The saturation field of the spin-½ Heisenberg ladder with unequal legs, and with ring exchange

Each cell n ∈ ℤ has spins aₙ and bₙ of length ½ (ħ = 1), and

H = H₀ − h Sᶻ_total, with H₀ = Σₙ [aₙ·aₙ₊₁ + 0.5 bₙ·bₙ₊₁ + 2 aₙ·bₙ − 0.2 R(aₙ, bₙ, bₙ₊₁, aₙ₊₁)],

where R is the cyclic permutation of four spins plus its inverse. Bracket h_sat, the least h at which the polarized state is a ground state.

Bounds and percentage ranges are rounded outwards (lower ends down, upper ends up), but values after ≈ are rounded to the nearest. Excesses come from the printed numbers.

The polarized state has ⟨H₀⟩ = 1/4 + 0.5 × 1/4 + 2 × 1/4 − 0.2 × 2 = 0.475 per cell. A magnon (one spin lowered by a step) of momentum k costs an eigenvalue of h + T, where the Hermitian matrix T has

T_aa = −1.2 + 0.6 cos k, T_bb = −0.7 + 0.1 cos k, T_ab = 0.6.

With u = cos k, det(h + T) = h² + 0.7uh − 1.9h + 0.06u² − 0.54u + 0.48. This is h(h − 1.2) at k = 0 and h² − 2.6h + 1.08 at k = π. Over all k, the largest root in h occurs at k = π. Below it a magnon lowers the energy, so h_sat ≥ h₁ = (13 + √61)/10 ≈ 2.08102.

N magnons that change H₀ by E prove h_sat ≥ −E/N. On Bloch sums of the magnon pairs a₁a₂, a₁b₂, b₁a₂ and b₁b₂ with momentum 0, H₀ changes by [[−1.8, 0.8, 0.8, 0], [0.8, −2.3, −0.4, 0.8], [0.8, −0.4, −2.3, 0.8], [0, 0.8, 0.8, −1.3]], with lowest level at most −3.8342, so h_sat ≥ 1.9171, not yet above h₁. Each row below limits the span from the first magnon to the last, in sites ordered a₁, b₁, a₂, …, which cramps the larger N.

N | greatest span | states | momentum | mean span | h_sat ≥ | above h₁?
2 | 48 | 96 | 0 | 2.4 | 2.19098 | yes
3 | 24 | 552 | π | 5.0 | 2.22173 | yes
4 | 16 | 1120 | 0 | 7.0 | 2.25036 | yes
5 | 12 | 990 | π | 8.5 | 2.26457 | yes
6 | 12 | 1584 | 0 | 10.1 | 2.26553 | yes

The six magnons favour b₁a₂b₃a₄b₅a₆ (3.7%), a₁b₂a₃b₄a₅b₆ (3.4%) and a₁b₂b₃a₄b₅a₆ (3.1%), with the rest spread over other configurations. A matrix-product state of bond dimension 16 has ⟨H₀⟩ ≤ −1.898938 and ⟨Sᶻ⟩ ≥ −0.000001 per cell, which gives h_sat ≥ (0.475 + 1.898938)/(1 + 0.000001) ≥ 2.37393.

From above, H is the sum of the translates of

K = a₁·a₂ + (1/2) b₁·b₂ + a₁·b₁ + a₂·b₂ − (1/5) R(a₁, b₁, b₂, a₂) − h[(1/2) (aᶻ₁ + aᶻ₂ + bᶻ₁ + bᶻ₂)],

whose polarized state lies below all its states with 1, 2, 3 and 4 magnons beyond h ≈ 2.081, 2.6433, 0.694 and 0.000, so h_sat ≤ 2.644. Longer runs of sites, and added terms that cancel between translates, give these upper bounds:

best cluster tried of each length | equal shares | best terms added | excess over 2.37393 | time
a₁…b₂ | 2.644 | 2.644 | 11% | 0.05 s
a₁…a₃ | 3.068 | 2.421 | 2.0% | 0.07 s
a₁…b₃ | 2.476 | 2.385 | 0.47% | 0.1 s
b₁…b₄ | 2.827 | 2.3780 | 0.17% | 0.1 s
a₁…b₄ | 2.442 | 2.3779 | 0.17% | 0.3 s
a₁…a₅ | 2.702 | 2.37446 | 0.022% | 3 s

So 2.37393 ≤ h_sat ≤ 2.37446, which exceeds h₁ by 14.0 to 14.2%. The lower bound comes from the matrix-product state, and the upper from the row a₁…a₅, by separate certificates that are not printed.

With coupling g on R(aₙ, bₙ, bₙ₊₁, aₙ₊₁), and 2, 3 and 4 magnons kept within spans of only 32, 16 and 10 sites, which can understate or hide their binding:

g | h₁ | reached at | from 2 to 4 magnons | best upper bound on a₁…b₄
−0.1 | (19 + √89)/10 ≈ 2.8434 | k = π | not needed | 2.8434
−0.3 | (7 + √41)/10 ≈ 1.3403 | k = π | 2.0311 (N = 4) | 2.3193
−0.4 | (1 + √29)/10 ≈ 0.6385 | k = π | 1.8489 (N = 4) | 2.2620